Ranking 3 shapes of H₅⁴⁺

Shape I: Sites 1–5 are fixed at (0,0,0), (1,1,1), (2,2,0), (2,2,2) and (3,3,3), in units of 1.6/√3.
Shape II: Sites 1–5 are fixed at (0,2,0), (1,1,1), (2,0,0), (2,2,0) and (2,2,2), in units of 1.6/√3.
Shape III: Sites 1–5 are fixed in the xy plane at (0,0), (0,2), (1,1), (2,0) and (2,2), with x in units of 0.8 and y in units of 0.8√3.
Each site holds a proton. An electron in ℝ³ has H = −½Δ − Σ Zᵢ/rᵢ in atomic units, Zᵢ being the 5 charges and rᵢ its distances to them. How do I, II and III rank by the ground energy E, and by E + U with the nuclear repulsion U?

Bounds are rounded outwards (lower ones down, upper ones up). Differences and the percentage come from the printed bounds.

First, each one's point group, its repulsion, and the upper bound from an atomic orbital exp(−Zᵢrᵢ) on the best site:
I (Cs): U = 4/1.6 + 1/√(10.24/3) + 1/√(20.48/3) + 1/√(28.16/3) + 2/3.2 + 1/4.8 is in [4.5837, 4.5838]. Site 2 feels the potential 3/1.6 + 1/3.2 ≈ 2.19, and gives E ≤ −2.48.
II (C₃v): U = 4/1.6 + 3/√(10.24/3) + 3/√(20.48/3) is in [5.2719, 5.2720]. Site 2 feels the potential 4/1.6 ≈ 2.50, and gives E ≤ −2.73.
III (D₂h): U = 6/1.6 + 2/√7.68 + 2/3.2 is in [5.0966, 5.0967]. Site 3 feels the potential 4/1.6 ≈ 2.50, and gives E ≤ −2.73.

By Lieb's monotonicity theorem, E can't fall if none of the 10 distances shrinks. No matching of equal nuclei does that for any two of I, II and III.

Write E = −k²/2. Relative to −½Δ + k²/2, each k/rᵢ has the eigenvalue 1/n on the nth shell of Sturmians (hydrogen orbitals with exponent k) about its site. Raising these to 1/(N+1) past shell N can only strengthen the attraction, and dropping them only weaken it, so finite matrices enclose E (Birman–Schwinger). The table has these enclosures, and how many of the 3 pairs they order.
N | I | II | III | by E | by E+U | time
2 | [−3.20, −1.93] | [−3.34, −2.28] | [−3.30, −2.12] | 0 | 0 | 80 ms
4 | [−2.82, −2.60] | [−3.120, −3.057] | [−3.00, −2.87] | 3 | 2 | 90 ms
6 | [−2.781, −2.741] | [−3.106, −3.086] | [−2.973, −2.947] | 3 | 3 | 0.2 s
8 | [−2.774, −2.758] | [−3.1012, −3.0917] | [−2.968, −2.956] | 3 | 3 | 0.5 s
11 | [−2.7706, −2.7643] | [−3.0992, −3.0953] | [−2.9652, −2.9602] | 3 | 3 | 2.7 s

With the best bounds above, the differences in E are III − II in [0.1301, 0.1390] and I − III in [0.189, 0.201]. So II < III < I. The widest enclosure is 1.9% of the least difference between II and I, 0.3247. The differences in E + U are III − I in [0.311, 0.324] and II − III in [0.0362, 0.0453]. So I < III < II.